²⁹Si in the d5/2–s1/2–d3/2 shell model with a Gaussian force, spin 1/2

²⁹Si is modelled as six protons and seven neutrons outside an inert ¹⁶O core, in the finite basis of the orbits 0d5/2, 1s1/2 and 0d3/2 at ε = 0, 0.9 and 5.1 MeV. They interact only through the force v exp(−r₁₂²/(0.6 b)²), for oscillator orbitals of length b, with v = −72, −48, 24 and 120 MeV in triplet-even, singlet-even, triplet-odd and singlet-odd states. Bound E, the lowest of the 5,639 levels with spin I = 1/2.

Bounds are rounded outwards (lower ones down, upper ones up). Gaps come from the printed numbers, and each set of other percentages is rounded to sum to 100%, counting any unlisted rest.

Diagonal elements of the interaction V, in MeV:
d5/2–d5/2, J = 0…5: −1.52, −0.50, −0.29, −0.68, −0.13, −1.63
d5/2–s1/2, J = 2, 3: −0.06, −1.43 (T = 0) and −0.50, 0.17 (T = 1)
d5/2–d3/2, J = 1…4: −2.88, −1.36, −0.48, −1.63 (T = 0) and 0.31, −0.03, 0.11, −0.85 (T = 1)
s1/2–s1/2, J = 0, 1: −1.35, −2.02
s1/2–d3/2, J = 1, 2: −1.43, −0.52 (T = 0) and 0.17, −0.28 (T = 1)
d3/2–d3/2, J = 0…3: −0.91, −0.54, −0.16, −1.28
Between J = 0 pairs in d5/2, s1/2, d3/2, V ≈ [−1.52, −0.53, −1.49; −0.53, −1.35, −0.43; −1.49, −0.43, −0.91].

Average over all determinants of protons (d5/2)⁶, neutrons (d5/2)⁶ (s1/2)¹. Pair counts times means of the unrounded V, isospin 0 then 1, are 21·(−1.1536) + 45·(−0.2748) for d5/2–d5/2 and 3·(−0.8602) + 9·(−0.1107) for d5/2–s1/2. With Σε = 0.9, this centroid, taken without regard to spin, is −39.27.

H is the sum over 78 pairs of V + (ε₁ + ε₂)/12, whose lowest eigenvalues, with their (J, T), are at least −4.220 (1, 0), −2.746 (0, 1), −2.202 (3, 0) and −1.947 (2, 0). So E ≥ 78·(−4.220) ≥ −329.16. By Sasaki's bound one pair state holds at most (13 − 1)/2 = 6 pairs, so filling the multiplets gives E ≥ 18·(−4.220) + 18·(−2.746) + 42·(−2.202) ≥ −217.88.

Minimizing ⟨H⟩ over two-body density matrices that obey necessary conditions gives a lower bound. Coupled to good angular momentum, the matrix has 63 entries, with ⟨I²⟩ = 3/4 and ⟨T²⟩ ≥ 3/4. D, Q and G require ⟨O†O⟩ ≥ 0 for O = aa, a†a† and a†a, and T1 and T2 require ⟨O†O + OO†⟩ ≥ 0 for a†a†a† and a†a†a, in blocks labelled by the rank and isospin of O. Where a row's optimum clearly violates a block not yet imposed, one is named.
conditions | blocks, largest size | E ≥ | gap | violated eigenvalue | time
D | 10, 5 | −168.99 | 3218% | G(1, 0): −13 | 30 ms
DQ | 20, 5 | −128.28 | 2176% | G(2, 0): −2.6 | 50 ms
DG | 22, 8 | −49.13 | 152% | Q(3, 0): −0.12 | 70 ms
DQG | 32, 8 | −48.67 | 140% | T2(5/2, 1/2): −0.16 | 80 ms
+T1 | 45, 22 | −47.84 | 119% | T2(5/2, 1/2): −0.11 | 0.2 s
+T2 | 60, 66 | −46.18 | 77% | – | 0.9 s
From above, diagonalization (80,115 states, 13 s) gives −43.18. So −46.18 ≤ E ≤ −43.18 MeV, with the lower bound from the +T2 row, whose own certificate isn't printed. Gaps to that upper bound are shares of 3.91 MeV, the trial state's gain below the centroid.

In the trial state, the DQG certificate's squares make up its gap of 5.49 MeV (G 83%, Q 15%, D 2%). Of its 12 G blocks, these matter most. Listed, from unrounded values, are the lowest eigenvalue at the DQ optimum, the MeV lost if the block is dropped, its squares' value in the trial state, and the main transitions in its leading square.
block | eigenvalue | loss | value | transitions
(1, 1) | −1.17 | 7.6 | 1.82 | 48% d3/2→d5/2, 21% d5/2→d5/2, 14% s1/2→s1/2
(1, 0) | −2.38 | 4.9 | 0.28 | 53% d3/2→d5/2, 30% d3/2→d3/2, 10% s1/2→s1/2
(2, 1) | −0.87 | 2.3 | 0.62 | 41% d3/2→d5/2, 16% d3/2→s1/2, 14% d3/2→d3/2
(2, 0) | −2.64 | 1.0 | 0.66 | 47% d3/2→s1/2, 21% s1/2→d5/2, 11% d5/2→s1/2
(3, 0) | −1.36 | 0.99 | 0.36 | 51% d3/2→d5/2, 23% d5/2→d5/2, 22% d3/2→d3/2
(3, 1) | −0.51 | 0.18 | 0.52 | 29% d3/2→d5/2, 27% d5/2→d5/2, 17% s1/2→d5/2
(0, 1) | −1.26 | 0.095 | 0.19 | 43% d3/2→d3/2, 41% s1/2→s1/2, 16% d5/2→d5/2
(4, 0) | 0.11 | 0.072 | 0.09 | 81% d3/2→d5/2, 18% d5/2→d3/2

The orbits' occupations (uncertified), and the number of pairs in the fullest J = 0 isotriplet:
optimum | d5/2 | s1/2 | d3/2 | pairs
DQ | 7.00 | 2.00 | 4.00 | 12.25
DQG | 8.94 | 2.58 | 1.48 | 2.82
+T1 | 9.00 | 2.51 | 1.49 | 2.65
+T2 | 9.37 | 2.73 | 0.90 | 2.77
diagonalization | 10.33 | 1.98 | 0.69 | 2.85

With ⟨H⟩ ≤ −43.18 added, the last rung proves that the lowest state has, on average, 7.09 to 11.61 nucleons in d5/2, 0.33 to 4.00 in s1/2 and 0.07 to 2.82 in d3/2. So d5/2 holds at least 0.39 fewer than the 12 of simple filling.